Casimir bounds for Cu₆Cr₆ as a 12-site fragment of the body-centred cubic lattice

Sites 1, 3, 6, 7, 10, 12 are Cu²⁺ (s = 1/2); sites 2, 4, 5, 8, 9, 11 are Cr³⁺ (s = 3/2). H = Σ J Sᵢ·Sⱼ over 16 bonds (model values, cm⁻¹):
J = 20 on 3–5, 8–10
J = 10 on 1–3, 3–6, 7–10, 10–12
J = −10 on 1–2, 2–6, 3–8, 5–10, 7–11, 11–12
J = 4 on 2–4, 2–5, 8–11, 9–11
Bound E₀, the lowest of its 262,144 energies, by splitting H into solvable pieces.

Bounds are rounded outwards (lower ones down, upper ones up). Gaps, the slack and its shares come from the printed numbers.

If H is a sum of pieces, E₀ is at least the sum of their lowest eigenvalues. S(A) sums the spins on the sites A, so S(A)² = Σ s(s+1) + 2Σ Sᵢ·Sⱼ. Two such spins of sizes a and b, coupled to c (written a ⊗ b → c), have S(A)·S(B) = [c(c+1) − a(a+1) − b(b+1)]/2. Images are under the 8 symmetries generated by (7 12), (1 6) and (1 7)(2 11)(3 10)(4 9)(5 8)(6 12).

Minimizing each bond, E₀ ≥ −6×10×(1/2)×(3/2) − 4×10×(1/2)×(1/2 + 1) − 4×4×(3/2)×(3/2 + 1) − 2×20×(1/2)×(3/2 + 1) = −185. That would need S₂·S(4,5) = −2×3.75 = −7.5, below its minimum −6.

A star is a site with some of its neighbours. A linear program shares the couplings among stars:
  4 S₂·S(4,5) ≥ −4×(3/2)×(3 + 1) = −24; likewise S₁₁·S(8,9)
  10 S₃·S(1,5) ≥ −10×(1/2)×(2 + 1) = −15; likewise S₃·S(5,6), S₁₀·S(7,8) and S₁₀·S(8,12)
  −10 S₁·S₂ ≥ −10×(1/2)×(3/2) = −7.5; likewise S₂·S₆, S₇·S₁₁ and S₁₁·S₁₂
  −10 S₃·S₈ ≥ −10×(1/2)×(3/2) = −7.5; likewise S₅·S₁₀
Pairs in several pieces get their full J: 2×10 = 20 on 3–5 (and pairs equivalent by symmetry). So E₀ ≥ −2×24 − 4×15 − 4×7.5 − 2×7.5 = −153. Bicliques such as S(2,3)·S(1,5,6) gain nothing.

S(A)², S(B)² and S(A)·S(B) commute, so mixed pieces are solvable too, bonded or not:
  −2 S₁·S(2,3,5) + S(2,3,5)² is least at 1/2 ⊗ 1/2 → 1: −2×0.25 + 0.75 = 0.25 [4 images]
  −4 S₂·S(1,3,6) + 2 S(1,3,6)² is least at 3/2 ⊗ 3/2 → 3: −4×2.25 + 2×3.75 = −1.5 [2 images]
  −2 S(1,2,6)² ≥ −2×(5/2)×(7/2) = −17.5; likewise S(7,11,12)²
  8 S₃·S(1,5) + S(1,5)² is least at 1/2 ⊗ 2 → 3/2: 8×(−1.5) + 6 = −6 [4 images]
  4 S₂·S₄ ≥ −4×(3/2)×(3/2 + 1) = −15; likewise S₉·S₁₁
  −10 S₃·S₈ ≥ −10×(1/2)×(3/2) = −7.5; likewise S₅·S₁₀
Pairs in several pieces get their full J: −2 − 2×4 = −10 on 1–2; 8 + 4 − 2 = 10 on 1–3; 2 − 2 = 0 on 1–5; 4 − 4 = 0 on 1–6; 2×2 − 4 = 0 on 2–3; 2×2 = 4 on 2–5; 2×8 + 2×2 = 20 on 3–5 (and pairs equivalent by symmetry). Subtract the squares' s(s+1) terms, 12×0.75 + 8×3.75 = 39. So E₀ ≥ 4×0.25 − 2×1.5 − 2×17.5 − 4×6 − 2×15 − 2×7.5 − 39 = −145.

Any state's mean energy bounds E₀ from above. A collinear state with 4, 5, 7, 10, 11, 12 down frustrates 1–3, 3–6, 7–10, 10–12 and gives −2×15 − 4×9 − 6×7.5 + 4×2.5 = −101. In a coupled state Sᵢ acts as gᵢS(A) (projection theorem), with g = 1 at first. Joining A to B adds the energy K times the product S(A)·S(B), where K = Σ J gᵢgⱼ over the bonds between them:
  Align S(1,2,6) to 5/2: g = 1/5 for s = 1/2 and 3/5 for s = 3/2, inner bonds −2×10×0.75 = −15.
  Align S(7,11,12) to 5/2: g = 1/5 for s = 1/2 and 3/5 for s = 3/2, inner bonds −2×10×0.75 = −15.
  S₃ with S₅, 1/2 ⊗ 3/2 → 1: product (2 − 0.75 − 3.75)/2 = −1.25, K = 20, energy −25; g scales by (0.75 − 1.25)/2 = −1/4 and 5/4.
  S₈ with S₁₀, 3/2 ⊗ 1/2 → 1: product (2 − 3.75 − 0.75)/2 = −1.25, K = 20, energy −25; g scales by (3.75 − 1.25)/2 = 5/4 and −1/4.
  S(7,11,12) with S₉, 5/2 ⊗ 3/2 → 1: product (2 − 8.75 − 3.75)/2 = −5.25, K = 4×(3/5) = 2.4, energy −12.6; g scales by (8.75 − 5.25)/2 = 7/4 and −3/4.
  S(1,2,6) with S₄, 5/2 ⊗ 3/2 → 1: product (2 − 8.75 − 3.75)/2 = −5.25, K = 4×(3/5) = 2.4, energy −12.6; g scales by (8.75 − 5.25)/2 = 7/4 and −3/4.
  S(1,2,4,6) with S(8,10), 1 ⊗ 1 → 2: product (6 − 2 − 2)/2 = 1, K = 0, energy 0; g scales by 1/2 and 1/2.
  S(1,2,4,6,8,10) with S(3,5), 2 ⊗ 1 → 1: product (2 − 6 − 2)/2 = −3, K = 2×10×(−1/4)×(7/40) + 4×(21/40)×(5/4) − 10×(−1/4)×(5/8) − 10×(−1/8)×(5/4) = 4.875, energy −14.625; g scales by (6 − 3)/2 = 3/2 and −1/2.
  S(1…6,8,10) with S(7,9,11,12), 1 ⊗ 1 → 0: product (0 − 2 − 2)/2 = −2, K = 4×(15/16)×(21/20) + 2×10×(−3/16)×(7/20) = 2.625, energy −5.25.
So E₀ ≤ −2×15 − 2×25 − 2×12.6 − 14.625 − 5.25 = −125.075, with S = 0.

method | certified E₀ | relative gap to −128.21
16 bonds | ≥ −185.00 | 44%
+ 56 stars | ≥ −153.00 | 19%
+ 9 bicliques | ≥ −153.00 | 19%
16 pieces as above | ≥ −145.00 | 13%
best mixed pieces found on pairs, ≤ 6 connected sites, stars or bicliques (0.2 s) | ≥ −140.84 | 9.9%
SDP, ⟨O†O⟩ ≥ 0 for O linear in the spins (26 moments, <0.1 s) | ≥ −210.52 | 64%
SDP, O quadratic (553 moments, 0.4 s) | ≥ −129.20 | 0.77%
collinear | ≤ −101.00 | 21%
coupled | ≤ −125.07 | 2.4%
matrix-product state (50 multiplets kept, S = 0, 0.7 s) | ≤ −128.21 | 0

Uncertified ⟨Sᵢ·Sⱼ⟩, averaged over images, in the matrix-product state (coupled state in brackets): 0.73 (0.75) on 1–2, 0.11 (0.13) on 1–3, −3.08 (−3.15) on 2–4, −2.30 (−1.97) on 2–5, −1.22 (−1.25) on 3–5, 0.59 (0.47) on 3–8. The last split's slack, −128.21 + 145 = 16.79, divides among its pieces by how far their means in that state (from unrounded correlations) exceed their minima:
piece | mean | minimum | share with images
−2 S₁·S(2,3,5) + S(2,3,5)² | 1.63 | 0.25 | 33%
4 S₂·S₄ | −12.33 | −15 | 32%
−10 S₃·S₈ | −5.92 | −7.5 | 19%
8 S₃·S(1,5) + S(1,5)² | −5.49 | −6 | 12%
−4 S₂·S(1,3,6) + 2 S(1,3,6)² | −1.31 | −1.5 | 2%
−2 S(1,2,6)² | −17.31 | −17.5 | 2%